A quantum Hall bilayer at total filling 1 of graphene's N = 2 Landau level, with Yukawa repulsion

Spin-polarized electrons, half in each of two infinite planes, are confined to graphene's N = 2 Landau level, at total filling ν = 1, with no tunnelling. Lengths are in magnetic lengths ℓ, and energies in e²/ℓ. The pair potential is v(r) = exp(−1.5r)/r, with transform v̂(k) = 2π/√(k² + 2.25). The level's form factor is F = 1 − (3/4)x + (1/16)x², with x = k². Between the layers it is v_o = v(√(r² + d²)), for separations d = 0.4, 1 and 5. We bound ε, the least interaction energy per particle less the uniform mean field, in this projected model.

Bounds are rounded outwards: lower ones and their terms down, and upper ones (the trial states' energies) up. Gaps and percentages come from the printed numbers.

A particle has on average aₘ ≥ 0 partners of relative angular momentum m in its own layer, and bₘ ≥ 0 in the other. The guiding centres Rⱼ have three nonnegative structure factors s = ⟨|Σⱼσⱼ exp(ik·Rⱼ)|²⟩/N, averaged over angles. In s₊, σ = 1 and the mean density's peak is removed; in s₋, σ = ±1 by layer; and in sₓ, σ flips the layer. With [f] = ∫s f exp(−x/2) dx, x = k² and Laguerre's Lₘ(x),

aₘ = 1 − 2(−1)ᵐ + ([Lₘ]₊ + [Lₘ]₋)/2, bₘ = 1 + ([Lₘ]₊ − [Lₘ]₋)/2, [Lₘ]ₓ = (−1)ᵐ(2 − bₘ).

The last relation holds because swapping a pair's labels is, by the statistics, swapping its positions. Likewise aₘ = 0 for even m. With U_± = F²(v̂ ± v̂_o)/(8π), ε = ε₀ + ([U₊]₊ + [U₋]₋)/2, where ε₀ = −½∫(U₊ + U₋) exp(−x/2) dx = −0.11729, rounded down. Since s ≥ 0, any W ≤ U has [W] ≤ [U], and any Y ≥ 0 has [Y] ≥ 0. A certificate is a W whose moment the constraints bound from below. Interval arithmetic proves each inequality for all x > 0.

d = 0.4.
W₊ = 0.01801L₀ − 0.000025L₁ + 0.01198L₂ + 0.009575L₃ + 0.00469L₄ + 0.000015L₅ − 0.00002L₆ + 0.00001L₇ = 0.044235 − 0.071445x + 0.068905x²/2 − 0.028435x³/6 + 0.004815x⁴/24 − 0.000105x⁵/120 + 0.00005x⁶/720 − 0.00001x⁷/5040 ≤ U₊
W₋ = 0.01805L₀ + 0.000025L₁ + 0.01205L₂ + 0.009655L₃ + 0.00471L₄ − 0.000015L₅ − 0.00019L₆ + 0.00001L₇ = 0.044295 − 0.070785x + 0.066485x²/2 − 0.024895x³/6 + 0.002135x⁴/24 + 0.000945x⁵/120 − 0.00012x⁶/720 − 0.00001x⁷/5040 ≤ U₋
Y = 0.00004L₀ − 0.00005L₁ + 0.00007L₂ − 0.00008L₃ + 0.00002L₄ + 0.00003L₅ + 0.00001L₆ − 0.00001L₇ = 0.00003 − 0.00007x + 0.00019x²/2 − 0.00015x³/6 − 0.00003x⁴/24 + 0.00012x⁵/120 − 0.00006x⁶/720 + 0.00001x⁷/5040 ≥ 0

x | 0.4 | 1 | 1.9 | 4.2 | 8.8 | 10.2 | 14.7 | 42.3
U₊ | 0.1178 | 0.0201 | 0.0070 | 0.1471 | 0.0549 | 0.0019 | 0.8774 | 263
W₊ | 0.0209 | 0.0027 | 0.0030 | 0.0624 | 0.0350 | 0.0011 | 0.5587 | 141
U₋ | 0.0370 | 0.0070 | 0.0027 | 0.0689 | 0.0319 | 0.0012 | 0.5939 | 229
W₋ | 0.0210 | 0.0027 | 0.0027 | 0.0630 | 0.0317 | −0.0004 | 0.5906 | −342
Y | 0.00002 | 0.00003 | 0.0001 | 0.0001 | 0.0044 | 0.0085 | 0.0216 | 133

So [W₊]₊ + [W₋]₋ − [Y]ₓ = 0.09956 − 0.08847ν + 0.01923a₃ + 0.00018b₆ + 0.00002a₇ + 0.00001b₇, and ε ≥ −0.11729 + 0.00554 = −0.11175.

d = 1.
W₊ = 0.02421L₀ − 0.000025L₁ + 0.015875L₂ + 0.012715L₃ + 0.006045L₄ + 0.000015L₅ − 0.00038L₆ + 0.000005L₇ = 0.05846 − 0.09188x + 0.084845x²/2 − 0.02962x³/6 + 0.000595x⁴/24 + 0.00216x⁵/120 − 0.000345x⁶/720 − 0.000005x⁷/5040 ≤ U₊
W₋ = 0.02425L₀ + 0.000025L₁ + 0.015935L₂ + 0.012795L₃ + 0.006055L₄ − 0.000015L₅ − 0.00037L₆ + 0.000005L₇ = 0.05868 − 0.09224x + 0.085055x²/2 − 0.02964x³/6 + 0.000605x⁴/24 + 0.00213x⁵/120 − 0.000335x⁶/720 − 0.000005x⁷/5040 ≤ U₋
Y = 0.00004L₀ − 0.00005L₁ + 0.00006L₂ − 0.00008L₃ + 0.00001L₄ + 0.00003L₅ + 0.00001L₆ − 0.00001L₇ = 0.00001 − 0.00001x + 0.00012x²/2 − 0.00011x³/6 − 0.00004x⁴/24 + 0.00012x⁵/120 − 0.00006x⁶/720 + 0.00001x⁷/5040 ≥ 0

x | 0.1 | 0.5 | 1 | 1.7 | 4.3 | 8.6 | 9.7 | 15
U₊ | 0.1699 | 0.0737 | 0.0158 | 0.0013 | 0.1203 | 0.0539 | 0.0116 | 0.8887
W₊ | 0.0497 | 0.0225 | 0.0041 | 0.0011 | 0.0871 | 0.0509 | 0.0112 | 0.8604
U₋ | 0.1096 | 0.0501 | 0.0113 | 0.0010 | 0.1031 | 0.0500 | 0.0109 | 0.8612
W₋ | 0.0499 | 0.0226 | 0.0041 | 0.0010 | 0.0874 | 0.0498 | 0.0086 | 0.8570
Y | 0.00001 | 0.00002 | 0.00004 | 0.0001 | 0.00005 | 0.0038 | 0.0066 | 0.0163

So [W₊]₊ + [W₋]₋ − [Y]ₓ = 0.13174 − 0.11692ν + 0.02551a₃ + 0.00001a₇ + 0.00001b₇, and ε ≥ −0.11729 + 0.00741 = −0.10988.

d = 5.
W₊ = 0.02525L₀ + 0.01655L₂ + 0.01335L₃ + 0.00625L₄ − 0.0004L₆ = 0.061 − 0.09575x + 0.0881x²/2 − 0.03035x³/6 + 0.00025x⁴/24 + 0.0024x⁵/120 − 0.0004x⁶/720 ≤ U₊
W₋ = W₊ ≤ U₋

x | 0.5 | 1 | 1.7 | 2.2 | 4 | 5.6 | 8.6 | 15.1
U₊ | 0.06189 | 0.01354 | 0.00112 | 0.01431 | 0.1000 | 0.1372 | 0.05197 | 0.9249
W₊ | 0.02351 | 0.00427 | 0.00104 | 0.01090 | 0.07994 | 0.1211 | 0.05118 | 0.9000
U₋ | 0.06185 | 0.01354 | 0.00112 | 0.01431 | 0.10000 | 0.1372 | 0.05197 | 0.9249

So [W₊]₊ + [W₋]₋ = 0.1372 − 0.122ν + 0.0267a₃, and ε ≥ −0.11729 + 0.00760 = −0.10969.

Upper bounds come from Hartree–Fock states. In a coherent one every electron is in the layers' even superposition, and in a staggered one each layer has its own shifted copy of the pattern. Four crystals that converged poorly are left out.

State | d = 0.4 | d = 1 | d = 5
coherent uniform occupation | −0.0845 | −0.0669 | −0.0586
staggered stripes | −0.0832 (period 6.1) | −0.0822 (period 5.7) | −0.0819 (period 5.6)
staggered square Wigner crystal | −0.0675 | −0.0658 | –
staggered square crystal of 2-particle bubbles | −0.0801 | −0.0802 | −0.0802

Optimized lower bounds follow, first from the pair constraints up to a given m, and last with one group of them left out.

Constraints | d = 0.4 | d = 1 | d = 5 | Time
s ≥ 0 alone | −0.1173 | −0.1173 | −0.1173 | –
m ≤ 1 | −0.1173 | −0.1173 | −0.1173 | 0.07 s
m ≤ 3 | −0.1165 | −0.1163 | −0.1162 | 0.1 s
m ≤ 5 | −0.1126 | −0.1115 | −0.1113 | 0.2 s
m ≤ 7 | −0.1117 | −0.1098 | −0.1095 | 0.2 s
m ≤ 11 | −0.1116 | −0.1098 | −0.1095 | 0.3 s
m ≤ 15 | −0.1116 | −0.1097 | −0.1094 | 0.5 s
m ≤ 19 | −0.1116 | −0.1097 | −0.1094 | 0.7 s
m ≤ 19 without the statistics' zeros | −0.1117 | −0.1105 | −0.1104 | –
m ≤ 18 without aₘ ≥ 0 | −0.1162 | −0.1160 | −0.1160 | –
m ≤ 19 without bₘ ≥ 0 | −0.1116 | −0.1097 | −0.1094 | –
m ≤ 19 without sₓ ≥ 0 | −0.1116 | −0.1097 | −0.1094 | –

With gaps relative to the best trial energy:
At d = 0.4, −0.1116 ≤ ε ≤ −0.0845 (32%).
At d = 1, −0.1097 ≤ ε ≤ −0.0822 (33%), so the coherent uniform state (Halperin's 111) isn't the ground state.
At d = 5, −0.1094 ≤ ε ≤ −0.0819 (34%), so the coherent uniform state (Halperin's 111) isn't the ground state.

The first amplitudes at the relaxations' optima are uncertified, and 0 means under 0.0005.

m | 0 | 1 | 2 | 3 | 4 | 5 | 6 | 7
pseudopotential Vₘ in a layer | 0.121 | 0.0417 | 0.0683 | 0.0535 | 0.0302 | 0.00979 | 0.00428 | 0.00209
d = 0.4, Vₘ across | 0.0620 | 0.0283 | 0.0336 | 0.0268 | 0.0164 | 0.00774 | 0.00373 | 0.00190
d = 0.4, aₘ | 0 | 1.57 | 0 | 0 | 0 | 4.42 | 0 | 2.64
d = 0.4, bₘ | 0.02 | 2.26 | 0.60 | 3.02 | 0.41 | 0.16 | 0 | 0.09
d = 1, Vₘ across | 0.0232 | 0.0132 | 0.0124 | 0.00982 | 0.00657 | 0.00388 | 0.00220 | 0.00125
d = 1, aₘ | 0 | 1.73 | 0 | 0 | 0 | 3.45 | 0 | 3.53
d = 1, bₘ | 0.004 | 2.24 | 0.12 | 3.76 | 0.17 | 0.62 | 0 | 0
d = 5, Vₘ across | 0.0000405 | 0.0000318 | 0.0000252 | 0.0000199 | 0.0000156 | 0.0000121 | 9.36×10⁻⁶ | 7.16×10⁻⁶
d = 5, aₘ | 0 | 1.77 | 0 | 0 | 0 | 3.24 | 0 | 3.68
d = 5, bₘ | 0.06 | 1.77 | 1.40 | 2.14 | 0.80 | 1.02 | 0 | 0.23